Casimir inequalities for a spin-½ Heisenberg strip with four sites, one triangle, one square and one pendant spin per cell

Each cell n ∈ ℤ has spins aₙ, bₙ, cₙ and dₙ of length ½ (ħ = 1), and

H = Σₙ [aₙ·bₙ + aₙ·cₙ + cₙ·aₙ₊₁ + aₙ·aₙ₊₁ + bₙ·bₙ₊₁ + cₙ·dₙ].

Bound the ground-state energy per cell, e, in exact rationals by adding angular momenta.

Bounds and percentage ranges are rounded outwards (lower ends down, upper ends up), but a fraction's decimal after ≈ is rounded to the nearest. The gap and percentages come from the printed bounds.

Averaged over n, let x = ⟨aₙ·bₙ⟩, y = ⟨aₙ·cₙ + cₙ·aₙ₊₁⟩/2, z = ⟨aₙ·aₙ₊₁⟩, u = ⟨bₙ·bₙ₊₁⟩ and v = ⟨cₙ·dₙ⟩, so that e = x + 2y + z + u + v. A block here is two groups of spins, with one coupling inside each and one between them. The pairs in a group of total length A add up to [A(A + 1) − Σs(s + 1)]/2, and groups of lengths A ≥ B have a scalar product in [−B(A + 1), AB]. A block's lowest level, averaged over its images under the lattice's symmetries, is a linear inequality on the means, and a linear program combines these.

Single bonds give x ≥ −3/4, y ≥ −3/4, z ≥ −3/4, u ≥ −3/4 and v ≥ −3/4, so e ≥ −3/4 − 3/2 − 3/4 − 3/4 − 3/4 = −9/2 = −4.5.

Blocks of three spins:
- b₂·(b₁ + a₂) ≥ −½×(1 + 1), so x + u ≥ −1 (the last optimum had −3/2).
- (a₁ + c₁ + a₂)² ≥ 3/4 (spin ½ or more) puts its three pairs' sum at or above (3/4 − 3×3/4)/2, so 2y + z ≥ −3/4 (was −9/4).
Then e = (x + u) + (2y + z) + v ≥ −1 − 3/4 − 3/4 = −5/2 = −2.5. An optimal point is x = −1/2, y = −1/8, z = −1/2, u = −1/2, v = −3/4. Such blocks of four, five or six gain nothing in x, y, z, u and v alone.

Bring in the uncoupled p = ⟨aₙ·dₙ + dₙ·aₙ₊₁⟩/2, which must cancel in the end:
- a₂·(a₁ + b₂ + a₃) ≥ −½×(3/2 + 1), so x + 2z ≥ −5/4 (was −3/2).
- b₂·(b₁ + a₂ + b₃) ≥ −½×(3/2 + 1), so x + 2u ≥ −5/4 (was −3/2).
- With a₁ + d₁ + a₂ of length ½ or 3/2, 3 c₁·(a₁ + d₁ + a₂) + a₁·d₁ + a₁·a₂ + d₁·a₂ is at least −9/4 − 3/4 = −3 or −15/4 + 3/4 = −3, so 6y + z + 3v + 2p ≥ −3.
- With a₁ + a₂ of length 0 or 1, −2 d₁·(a₁ + a₂) + a₁·a₂ is at least 0 − 3/4 = −3/4 or −1 + 1/4 = −3/4, so z − 4p ≥ −3/4.
Then e = (1/4)(x + 2z) + (1/2)(x + u) + (1/4)(x + 2u) + (1/3)(6y + z + 3v + 2p) + (1/6)(z − 4p) ≥ −5/16 − 1/2 − 5/16 − 1 − 1/8 = −9/4 = −2.25. An optimal point is x = −3/4, y = −1/8, z = −1/4, u = −1/4, v = −3/4, p = 1/8.

Bring in the uncoupled q = ⟨bₙ·cₙ + cₙ·bₙ₊₁⟩/2, r = ⟨aₙ·bₙ₊₁ + bₙ·aₙ₊₁⟩/2 and t = ⟨bₙ·bₙ₊₂⟩, which must cancel in the end:
- With a₁ + c₁ of length 0 or 1, 2 (a₁ + c₁)·(b₁ + d₁ + a₂) + 5 a₁·c₁ is at least 0 − 15/4 = −15/4 or −5 + 5/4 = −15/4, so 2x + 7y + 2z + 2v + 2p + 2q ≥ −15/4.
- With b₁ + a₂ + b₃ of length ½ or 3/2, 3 b₂·(b₁ + a₂ + b₃) + b₁·a₂ + b₁·b₃ + a₂·b₃ is at least −9/4 − 3/4 = −3 or −15/4 + 3/4 = −3, so 3x + 6u + 2r + t ≥ −3.
- With c₁ + a₂ of length 0 or 1, −2 b₁·(c₁ + a₂) + c₁·a₂ is at least 0 − 3/4 = −3/4 or −1 + 1/4 = −3/4, so y − 2q − 2r ≥ −3/4.
- b₁·b₃ ≤ ½×½, so t ≤ 1/4.
Then e = (1/7)(2x + 7y + 2z + 2v + 2p + 2q) + (3/14)(x + 2z) + (1/14)(x + 2u) + (1/7)(3x + 6u + 2r + t) + (1/7)(6y + z + 3v + 2p) + (1/7)(y − 2q − 2r) + (1/7)(z − 4p) + (2/7)v − (1/7)t ≥ −15/28 − 15/56 − 5/56 − 3/7 − 3/7 − 3/28 − 3/28 − 3/14 − 1/28 = −31/14 ≈ −2.2143. An optimal point is x = −17/28, y = −3/28, z = −9/28, u = −9/28, v = −3/4, p = 3/28, q = 1/14, r = 1/4, t = 1/4.

All two-group blocks of up to six among nine consecutive spins (ordered a₁, b₁, c₁, d₁, a₂, …), with 22 unknowns, give e ≥ −2.1814 from 17 inequalities, a separate certificate that is not printed. The uncoupled p, q, r and t were picked with hindsight, by trying subsets of the means in this program's certificate.

From above, take products of blocks in which two groups at full length are coupled to their least total spin. The projection theorem gives the moments, and a bond between blocks has their product. Periods of 1 and 2 cells were searched.
- Single spins, repeated every two cells: point a₁, d₁, b₂, c₂ up and b₁, c₁, a₂, d₂ down. Then x = −1/4, y = (−2×1/4 + 2×1/4)/4 = 0, z = −1/4, u = −1/4 and v = −1/4, so e ≤ −1.
- Pairs, repeated every cell: couple a₁ with b₁ to a singlet, so that ⟨a₁·b₁⟩ = −3/4; likewise c₁ with d₁. Then x = −3/4, y = 0, z = 0, u = 0 and v = −3/4, so e ≤ −3/2 = −1.5.
- Up to five spins, repeated every two cells: couple a₁ + b₂ (spin 1) with b₁ + a₂ (spin 1) to a singlet, so that, for example, ⟨a₁·b₁⟩ = −1/2; couple c₁ with d₁ to a singlet, so that ⟨c₁·d₁⟩ = −3/4; likewise c₂ with d₂. Then x = −1/2, y = 0, z = (−1/2 + 0)/2 = −1/4, u = (−1/2 + 0)/2 = −1/4 and v = −3/4, so e ≤ −7/4 = −1.75.

Numerically, locally translation-invariant density matrices on 11 spins certify e ≥ −2.056 (1 s for the best cluster tried), and a matrix-product state of bond dimension 32 certifies e ≤ −1.987 (0.8 s). The gap between the rational bounds −2.1814 (from all two-group blocks) and −7/4 is 0.431, about 22% of |e| ≈ 1.987. By the numerical bounds, the rational lower bound's own error is 29 to 46% of that gap.

The matrix-product state has x = −0.459, y = −0.089, z = −0.304, u = −0.330, v = −0.716, p = 0.073, q = 0.048, r = 0.195 and t = 0.126 (uncertified). Its excess over −31/14, which includes its own error, is the sum of each inequality's slack times its multiplier:

inequality | slack | multiplier | product
2x + 7y + 2z + 2v + 2p + 2q ≥ −15/4 | 0.411 | 1/7 | 0.059
x + 2z ≥ −5/4 | 0.183 | 3/14 | 0.039
x + 2u ≥ −5/4 | 0.131 | 1/14 | 0.009
3x + 6u + 2r + t ≥ −3 | 0.159 | 1/7 | 0.023
6y + z + 3v + 2p ≥ −3 | 0.160 | 1/7 | 0.023
y − 2q − 2r ≥ −3/4 | 0.175 | 1/7 | 0.025
z − 4p ≥ −3/4 | 0.154 | 1/7 | 0.022
v ≥ −3/4 | 0.034 | 2/7 | 0.010
t ≤ 1/4 | 0.124 | 1/7 | 0.018

These products, from the rounded means, add up to 0.228.